Three-index conditions on a few orbitals: InH₃⁻ with In–H at 2.6 Å, (7e, 7o)

The model geometry is C3v, with these bond lengths in Å: each In–H 1.80. Angle: H1–In–H2 111°. From there In–H1, In–H2 and In–H3 are set to 2.6 Å, the pieces moving rigidly. H is the Coulomb Hamiltonian of 7 electrons in the 7 natural orbitals of a ²A′ CASSCF/def2-SVP (core potential on In) solution, with 9 inner orbitals (6 a′, 3 a″) kept full. This finite model is defined by its integrals in double precision, and its lower bounds say nothing about the continuum.

Orbitals (Cs labels; main atomic weights):
1 (a′): σ(In–H); In 5s 70%, H 1s 29%
2 (a′): σ(In–H1); H1 1s 46%, In 5p 30%
3 (a″): σ(In–H2, In–H3); H2/H3 1s 69%, In 5p 30%
4 (a′): σ*(In–H); H 1s 42%, In 5p 35%
5 (a′): σ*(In–H); In 5p 60%, H 1s 29%
6 (a′): σ*(In–H1); In 5p 64%, H1 1s 21%
7 (a″): σ*(In–H2, In–H3); In 5p 64%, H2/H3 1s 31%

The determinant Φ with occupations |2221000⟩ and unpaired spins up lies at −190.7655 hartree. E is H's lowest doublet eigenvalue, in millihartree (mEh) from there, and −E will be called the correlation energy. On which orbitals must T1 and T2′ be imposed to mend the DQG lower bound?

Energy bounds are rounded outwards (lower ones down, upper ones up). The gaps and percentages that follow come from the printed numbers.

⟨H⟩ is linear in the one- and two-electron density matrices (the moments), so its minimum under conditions that every state obeys is a lower bound, here certified in interval arithmetic. The minimizing moments are called the optimum. With annihilators a, occupations n = a†a and their total N, ⟨B†B⟩ ≥ 0 for any linear combination B of monomials aa (D), a†a† (Q) or a†a (G). For aaa (T1) or a†aa (T2), the three-electron terms cancel in ⟨B†B + BB†⟩ ≥ 0. T2′ is ⟨B†B + CC†⟩ ≥ 0, where C is of type a†aa and B adds single annihilators to it. With S_z = S = 1/2, the sum rules are ⟨X(N↑ − 4)⟩ = ⟨X(N↓ − 3)⟩ = ⟨XS₊⟩ = 0 for X = 1 or a†a.

Full CI (404 ²A′ functions) gives a state Ψ with the leading weights |2221000⟩ 0.848, |1221100⟩ 0.011, |2121010⟩ 0.0087, |2211001⟩ 0.0087, |2022100⟩ 0.0084, |2202100⟩ 0.0084 and occupations 1.952, 1.891, 1.891, 1.018, 0.098, 0.075, 0.075. Ψ proves E ≤ −88.8647 and is numerically exact, so a lower bound's gap to that is its own slack. DQG gives E ≥ −94.81 in 0.6 s, a gap of 5.9453 mEh, or 6.7% of the correlation energy.

Restricted to k orbitals, T1 and T2′ are matrices with one row for each operator, or C(2k,3) + 2k C(2k,2) + 2k rows. The DQG optimum, with (uncertified) occupations 1.941, 1.882, 1.882, 1.017, 0.116, 0.081, 0.081, violates them by over 10⁻⁵ on 1 of the 21 pairs, 14 of the 35 triples and 34 of the 35 quadruples of orbitals. An eigenvalue is the least value of a condition's mean square over B with coefficients of norm 1. Each line below adds the conditions on one of the most violated sets to DQG, or on all sets of a size at once, as separate matrices.
orbitals | rows | lowest eigenvalue | E ≥ | DQG gap closed
{1,4} | 32 | −0.00030 | −94.81 | 0%
{4,6,7} | 116 | −0.0072 | −94.78 | 0.5%
{1,4,5} | 116 | −0.0062 | −94.60 | 3.5%
{2,3,6} | 116 | −0.0035 | −94.81 | 0%
{4,5,6,7} | 288 | −0.011 | −94.57 | 4.0%
{2,4,6,7} | 288 | −0.0097 | −94.75 | 1.0%
{1,4,6,7} | 288 | −0.0094 | −94.72 | 1.5%
{3,4,6,7} | 288 | −0.0091 | −94.76 | 0.8%
all pairs | 672 | – | −94.81 | 0%
all triples | 4060 | – | −94.55 | 4.4%

Now grow the best of those quadruples, 4, 5 [σ*(In–H)], 6 [σ*(In–H1)] and 7 [σ*(In–H2, In–H3)], by adding each time the orbital that exposes the lowest eigenvalue. The DQG optimum violates T2′ on the set. Take B₁ = a†₇↑a₇↓a₆↓, B₂ = a†₇↑a₇↓a₅↓ and B₃ = a†₇↑a₇↓a₄↓ (braces are anticommutators).
rounded mean of | Ψ | DQG
{B₁†, B₁} = n₆↓(1−n₇↑)n₇↓ + (1−n₆↓)n₇↑(1−n₇↓) = n₇↑ − n₆↓n₇↑ + n₆↓n₇↓ − n₇↑n₇↓ | 0.0253 | 0.0207
{B₂†, B₂} = n₅↓(1−n₇↑)n₇↓ + (1−n₅↓)n₇↑(1−n₇↓) | 0.0213 | 0.0170
{B₃†, B₃} = n₄↓(1−n₇↑)n₇↓ + (1−n₄↓)n₇↑(1−n₇↓) | 0.0148 | 0.0080
{B₁†, B₂} = [(1−n₇↑)n₇↓ − n₇↑(1−n₇↓)]a†₆↓a₅↓ = −(n₇↑ − n₇↓)a†₆↓a₅↓ | −0.0057 | −0.0050
{B₁†, B₃} = [(1−n₇↑)n₇↓ − n₇↑(1−n₇↓)]a†₆↓a₄↓ = −(n₇↑ − n₇↓)a†₆↓a₄↓ | 0.0075 | 0.0097
{B₂†, B₃} = [(1−n₇↑)n₇↓ − n₇↑(1−n₇↓)]a†₅↓a₄↓ = −(n₇↑ − n₇↓)a†₅↓a₄↓ | 0.0113 | 0.0130
For B = B₁ + B₂ − 2B₃, the last column gives ⟨B†B + BB†⟩ = 0.0207 + 0.0170 + 4×0.0080 − 2×0.0050 − 4×0.0097 − 4×0.0130 = −0.0311, against 0.0192 in Ψ. With 288 rows on {4,5,6,7} (0.6 s), E ≥ −94.57: 4.0% of the DQG gap is closed.

Adding orbital 1, 2 or 3 would expose an eigenvalue of −0.0072, −0.0051 or −0.0064, so 1 [σ(In–H)] is next. The previous optimum violates T1 on the enlarged set. Take B₁ = a₇↑a₅↑a₄↑ and B₂ = a₇↑a₅↑a₁↑.
rounded mean of | Ψ | optimum
{B₁†, B₁} = n₄↑n₅↑n₇↑ + (1−n₄↑)(1−n₅↑)(1−n₇↑) = 1 − n₄↑ − n₅↑ − n₇↑ + n₄↑n₅↑ + n₄↑n₇↑ + n₅↑n₇↑ | 0.0120 | 0.0162
{B₂†, B₂} = n₁↑n₅↑n₇↑ + (1−n₁↑)(1−n₅↑)(1−n₇↑) | 0.0061 | 0.0017
{B₁†, B₂} = [n₅↑n₇↑ − (1−n₅↑)(1−n₇↑)]a†₄↑a₁↑ = −(1 − n₅↑ − n₇↑)a†₄↑a₁↑ | 0.0050 | 0.0089
In the last column the cross term's size exceeds the Cauchy–Schwarz limit √(0.0162×0.0017) = 0.0052. For B = B₁ − 2B₂, ⟨B†B + BB†⟩ = 0.0162 + 4×0.0017 − 4×0.0089 = −0.0126, against 0.0164 in Ψ.
The previous optimum violates T2′ on the enlarged set. Take B₁ = a†₁↑a₅↓a₄↓ and B₂ = a†₁↑a₄↓a₁↓.
rounded mean of | Ψ | optimum
{B₁†, B₁} = (1−n₁↑)n₄↓n₅↓ + n₁↑(1−n₄↓)(1−n₅↓) = n₁↑ − n₁↑n₄↓ − n₁↑n₅↓ + n₄↓n₅↓ | 0.9000 | 0.8904
{B₂†, B₂} = (1−n₁↑)n₁↓n₄↓ + n₁↑(1−n₁↓)(1−n₄↓) | 0.0116 | 0.0006
{B₁†, B₂} = −[(1−n₁↑)n₄↓ − n₁↑(1−n₄↓)]a†₅↓a₁↓ = (n₁↑ − n₄↓)a†₅↓a₁↓ | 0.0437 | 0.0457
In the last column the cross term's size exceeds the Cauchy–Schwarz limit √(0.8904×0.0006) = 0.0231. For B = B₁ − 13B₂, ⟨B†B + BB†⟩ = 0.8904 + 169×0.0006 − 26×0.0457 = −0.1964, against 1.7242 in Ψ. With 580 rows on {1,4,5,6,7} (0.9 s), E ≥ −93.78: 17% of the DQG gap is closed.

Adding orbital 2 or 3 would expose an eigenvalue of −0.011 or −0.0098, so 2 [σ(In–H1)] is next. The previous optimum violates T1 on the enlarged set. Take B₁ = a₆↑a₅↑a₄↑ and B₂ = a₆↑a₅↑a₂↑.
rounded mean of | Ψ | optimum
{B₁†, B₁} = n₄↑n₅↑n₆↑ + (1−n₄↑)(1−n₅↑)(1−n₆↑) = 1 − n₄↑ − n₅↑ − n₆↑ + n₄↑n₅↑ + n₄↑n₆↑ + n₅↑n₆↑ | 0.0120 | 0.0167
{B₂†, B₂} = n₂↑n₅↑n₆↑ + (1−n₂↑)(1−n₅↑)(1−n₆↑) | 0.0071 | 0.0040
{B₁†, B₂} = [n₅↑n₆↑ − (1−n₅↑)(1−n₆↑)]a†₄↑a₂↑ = −(1 − n₅↑ − n₆↑)a†₄↑a₂↑ | −0.0086 | −0.0092
In the last column the cross term's size exceeds the Cauchy–Schwarz limit √(0.0167×0.0040) = 0.0082. For B = B₁ + 2B₂, ⟨B†B + BB†⟩ = 0.0167 + 4×0.0040 − 4×0.0092 = −0.0041, against 0.0060 in Ψ.
The previous optimum violates T2′ on the enlarged set. Take B₁ = a†₅↓a₄↑a₂↑, B₂ = a†₂↓a₄↑a₁↑, B₃ = a†₂↓a₄↑a₂↑ and B₄ = a†₁↓a₄↑a₂↑.
rounded mean of | Ψ | optimum
{B₁†, B₁} = n₂↑n₄↑(1−n₅↓) + (1−n₂↑)(1−n₄↑)n₅↓ = n₅↓ + n₂↑n₄↑ − n₂↑n₅↓ − n₄↑n₅↓ | 0.8981 | 0.8935
{B₂†, B₂} = n₁↑(1−n₂↓)n₄↑ + (1−n₁↑)n₂↓(1−n₄↑) | 0.0401 | 0.0419
{B₃†, B₃} = n₂↑(1−n₂↓)n₄↑ + (1−n₂↑)n₂↓(1−n₄↑) | 0.0159 | 0.0147
{B₄†, B₄} = (1−n₁↓)n₂↑n₄↑ + n₁↓(1−n₂↑)(1−n₄↑) | 0.0148 | 0.0082
{B₁†, B₂} = −[n₄↑ + (1−n₄↑)]a†₂↑a†₂↓a₅↓a₁↑ = −a†₂↑a†₂↓a₅↓a₁↑ | 0.0031 | 0.0035
{B₁†, B₃} = −[n₂↑n₄↑ − (1−n₂↑)(1−n₄↑)]a†₂↓a₅↓ = (1 − n₂↑ − n₄↑)a†₂↓a₅↓ | 0.0012 | 0.0011
{B₁†, B₄} = −[n₂↑n₄↑ − (1−n₂↑)(1−n₄↑)]a†₁↓a₅↓ = (1 − n₂↑ − n₄↑)a†₁↓a₅↓ | −0.0457 | −0.0525
{B₂†, B₃} = [(1−n₂↓)n₄↑ − n₂↓(1−n₄↑)]a†₁↑a₂↑ = −(n₂↓ − n₄↑)a†₁↑a₂↑ | −0.0064 | −0.0039
{B₂†, B₄} = −[n₄↑ + (1−n₄↑)]a†₁↑a†₁↓a₂↓a₂↑ = −a†₁↑a†₁↓a₂↓a₂↑ | −0.0074 | −0.0094
{B₃†, B₄} = −[n₂↑n₄↑ − (1−n₂↑)(1−n₄↑)]a†₁↓a₂↓ = (1 − n₂↑ − n₄↑)a†₁↓a₂↓ | −0.0071 | −0.0071
For B = B₁ + 3B₂ + 7B₃ + 13B₄, the last column gives ⟨B†B + BB†⟩ = 0.8935 + 9×0.0419 + 49×0.0147 + 169×0.0082 + 6×0.0035 + 14×0.0011 − 26×0.0525 − 42×0.0039 − 78×0.0094 − 182×0.0071 = −0.1411, against 1.2483 in Ψ. With 1,024 rows on {1,2,4,5,6,7} (2.5 s), E ≥ −91.54: 55% of the DQG gap is closed.

Orbital 3 [σ(In–H2, In–H3)] comes last. The previous optimum violates T1 on the enlarged set. Take B₁ = a₇↑a₅↑a₃↑ and B₂ = a₆↑a₅↑a₂↑.
rounded mean of | Ψ | optimum
{B₁†, B₁} = n₃↑n₅↑n₇↑ + (1−n₃↑)(1−n₅↑)(1−n₇↑) = 1 − n₃↑ − n₅↑ − n₇↑ + n₃↑n₅↑ + n₃↑n₇↑ + n₅↑n₇↑ | 0.0071 | 0.0061
{B₂†, B₂} = n₂↑n₅↑n₆↑ + (1−n₂↑)(1−n₅↑)(1−n₆↑) | 0.0071 | 0.0052
{B₁†, B₂} = [n₅↑ + (1−n₅↑)]a†₃↑a†₇↑a₆↑a₂↑ = a†₃↑a†₇↑a₆↑a₂↑ | 0.0069 | 0.0068
In the last column the cross term's size exceeds the Cauchy–Schwarz limit √(0.0061×0.0052) = 0.0056. For B = B₁ − B₂, ⟨B†B + BB†⟩ = 0.0061 + 0.0052 − 2×0.0068 = −0.0023, against 0.0004 in Ψ.
The previous optimum violates T2′ on the enlarged set. Take B₁ = a†₇↑a₃↓a₂↓, B₂ = a†₄↑a₂↓a₁↓, B₃ = a†₂↑a₂↓a₁↓ and B₄ = a†₃↑a₃↓a₂↓.
rounded mean of | Ψ | optimum
{B₁†, B₁} = n₂↓n₃↓(1−n₇↑) + (1−n₂↓)(1−n₃↓)n₇↑ = n₇↑ + n₂↓n₃↓ − n₂↓n₇↑ − n₃↓n₇↑ | 0.87504 | 0.87352
{B₂†, B₂} = n₁↓n₂↓(1−n₄↑) + (1−n₁↓)(1−n₂↓)n₄↑ | 0.01658 | 0.02100
{B₃†, B₃} = n₁↓(1−n₂↑)n₂↓ + (1−n₁↓)n₂↑(1−n₂↓) | 0.01103 | 0.01187
{B₄†, B₄} = n₂↓(1−n₃↑)n₃↓ + (1−n₂↓)n₃↑(1−n₃↓) | 0.00813 | 0.00602
{B₁†, B₂} = [n₂↓ + (1−n₂↓)]a†₃↓a†₄↑a₇↑a₁↓ = a†₃↓a†₄↑a₇↑a₁↓ | 0.00054 | 0.00300
{B₁†, B₃} = −[n₂↓ + (1−n₂↓)]a†₂↑a†₃↓a₇↑a₁↓ = −a†₂↑a†₃↓a₇↑a₁↓ | 0.00026 | −0.00033
{B₁†, B₄} = −[n₂↓n₃↓ − (1−n₂↓)(1−n₃↓)]a†₃↑a₇↑ = (1 − n₂↓ − n₃↓)a†₃↑a₇↑ | 0.03384 | 0.03200
{B₂†, B₃} = −[n₁↓n₂↓ − (1−n₁↓)(1−n₂↓)]a†₂↑a₄↑ = (1 − n₁↓ − n₂↓)a†₂↑a₄↑ | −0.01073 | −0.01030
{B₂†, B₄} = [n₂↓ + (1−n₂↓)]a†₁↓a†₃↑a₄↑a₃↓ = a†₁↓a†₃↑a₄↑a₃↓ | 0.00895 | 0.01015
{B₃†, B₄} = −[n₂↓ + (1−n₂↓)]a†₁↓a†₃↑a₃↓a₂↑ = −a†₁↓a†₃↑a₃↓a₂↑ | −0.00712 | −0.00678
For B = B₁ + 7B₂ − 6B₃ − 21B₄, the last column gives ⟨B†B + BB†⟩ = 0.87352 + 49×0.02100 + 36×0.01187 + 441×0.00602 + 14×0.00300 + 12×0.00033 − 42×0.03200 + 84×0.01030 − 294×0.01015 − 252×0.00678 = −0.14084, against 0.72881 in Ψ. With 1,652 rows on {1,2,3,4,5,6,7} (6.8 s), E ≥ −88.9567: 98% of the DQG gap is closed, and 0.0920 mEh (0.10% of the correlation energy) is left.

Leaving one orbital out loses part of the full gain, from DQG to T1 and T2′ on all orbitals:
orbital | occupation in Ψ | E ≥ | share of the full gain lost
1 [σ(In–H)] | 1.952 | −92.92 | 68%
2 [σ(In–H1)] | 1.891 | −92.59 | 62%
3 [σ(In–H2, In–H3)] | 1.891 | −91.54 | 44%
4 [σ*(In–H)] | 1.018 | −93.26 | 74%
5 [σ*(In–H)] | 0.098 | −92.69 | 64%
6 [σ*(In–H1)] | 0.075 | −92.53 | 61%
7 [σ*(In–H2, In–H3)] | 0.075 | −91.55 | 44%

So 6 of the 7 orbitals, with 62% of the rows, bring 56% of what all 7 gain.